Two bosons in a box with two barriers, in one dimension

Two bosons (ħ = m = 1) move in the continuum between hard walls at x = ±5, in the potential v(x) = 0.5χ[−1.75, −1.25] + 0.5χ[1.25, 1.75], where χ is 1 on its interval and 0 elsewhere. They have the Rydberg-dressed repulsion w(r) = 0.5/[1 + (r/2)⁶]. E is the lowest level, and E′ the second level.

Bounds, including those on one-particle levels, are rounded outwards (lower ones down, upper ones up). Tabulated gaps come from the printed numbers.

The lowest one-particle levels are:
orbital | free wavenumber | energy to first order in v | certified at least
1 | (1/10)π | 0.049 + 0.079 | 0.120
2 | (1/5)π | 0.197 + 0.065 | 0.251
3 | (3/10)π | 0.444 + 0.004 | 0.448
4 | (2/5)π | 0.790 + 0.088 | 0.880
Dropping w gives E ≥ 2 × 0.120 = 0.240.

A preliminary trial state gives E ≤ 0.4. Bazley's inequality w ≥ P[P(w + c)⁻¹P]⁻¹P − c holds for any projection P and shift c > 0. If P keeps the orbital products with energy under the cutoff 0.4 + c, all others stay at or above 0.4, and a finite matrix gives the bound. For the orbitals (1,1) alone, ⟨w⟩ ≈ 0.267 would become 1/3.366 − 0.15 ≈ 0.147 at c = 0.15. The cutoff 0.55 keeps (1,1), (1,2) and (2,2), where 1/(w + 0.15) ≈ [[3.366, 0, −1.359], [0, 2.817, 0], [−1.359, 0, 4.160]]. From unrounded entries and orbital energies, H becomes [[0.4336, 0, 0.1118], [0, 0.5771, 0], [0.1118, 0, 0.6298]], which gives 0.382. The final trial state's main configurations in the first eight orbitals have these uncertified weights.
orbitals | energy | in that matrix's lowest state | in the final trial state
(1,1) | 2 × 0.120 = 0.240 | 0.8298 | 0.7104
(2,2) | 2 × 0.251 = 0.502 | 0.1702 | 0.1947
(1,3) | 0.120 + 0.448 = 0.568 | left out | 0.0904
(3,3) | 2 × 0.448 = 0.896 | left out | 0.0030
(2,4) | 0.251 + 0.880 = 1.131 | left out | 0.0014
all others | – | under 0.0005 | 0.0001

Rayleigh–Ritz gives upper bounds, and gaps are relative to w's effect, 0.155.
c | cutoff | states | lower | upper | gap | time
0.15 | 0.55 | 3 | 0.382 | 0.449 | 43% | 70 ms
1 | 1.4 | 9 | 0.39477 | 0.39565 | 0.57% | 60 ms
3 | 3.4 | 25 | 0.39519 | 0.39544 | 0.16% | 90 ms
10 | 10.4 | 81 | 0.395252 | 0.395264 | 0.0077% | 0.11 s
At the fixed cutoff 3.4, c = 0.15 gives 0.393589, c = 1.5 gives 0.395009, c = 3 gives 0.395198 and c = 3.3 gives only the omitted states' 3.4 − 3.3 = 0.1. Altogether 0.395252 ≤ E ≤ 0.395264. Even without w, the enclosures of the orbital energies would leave a gap of 1.1×10⁻⁵.

The same method encloses the other states.
state | bound without w | main orbitals and weight | lower | upper | minus E
second level | 0.371 | (1,2), 80% | 0.604132 | 0.604146 | [0.208868, 0.208894]
third level | 0.502 | (2,2), 51% | 0.687596 | 0.687607 | [0.292332, 0.292355]

Other repulsions give:
w | E | E′ − E
0.05/[1 + (r/2)⁶] | [0.26689, 0.26691] | [0.13635, 0.13639]
0.125/[1 + (r/2)⁶] | [0.30054, 0.30056] | [0.14626, 0.14630]
0.25/[1 + (r/2)⁶] | [0.34412, 0.34414] | [0.16616, 0.16620]
0.75/[1 + (r/2)⁶] | [0.42143, 0.42145] | [0.24353, 0.24357]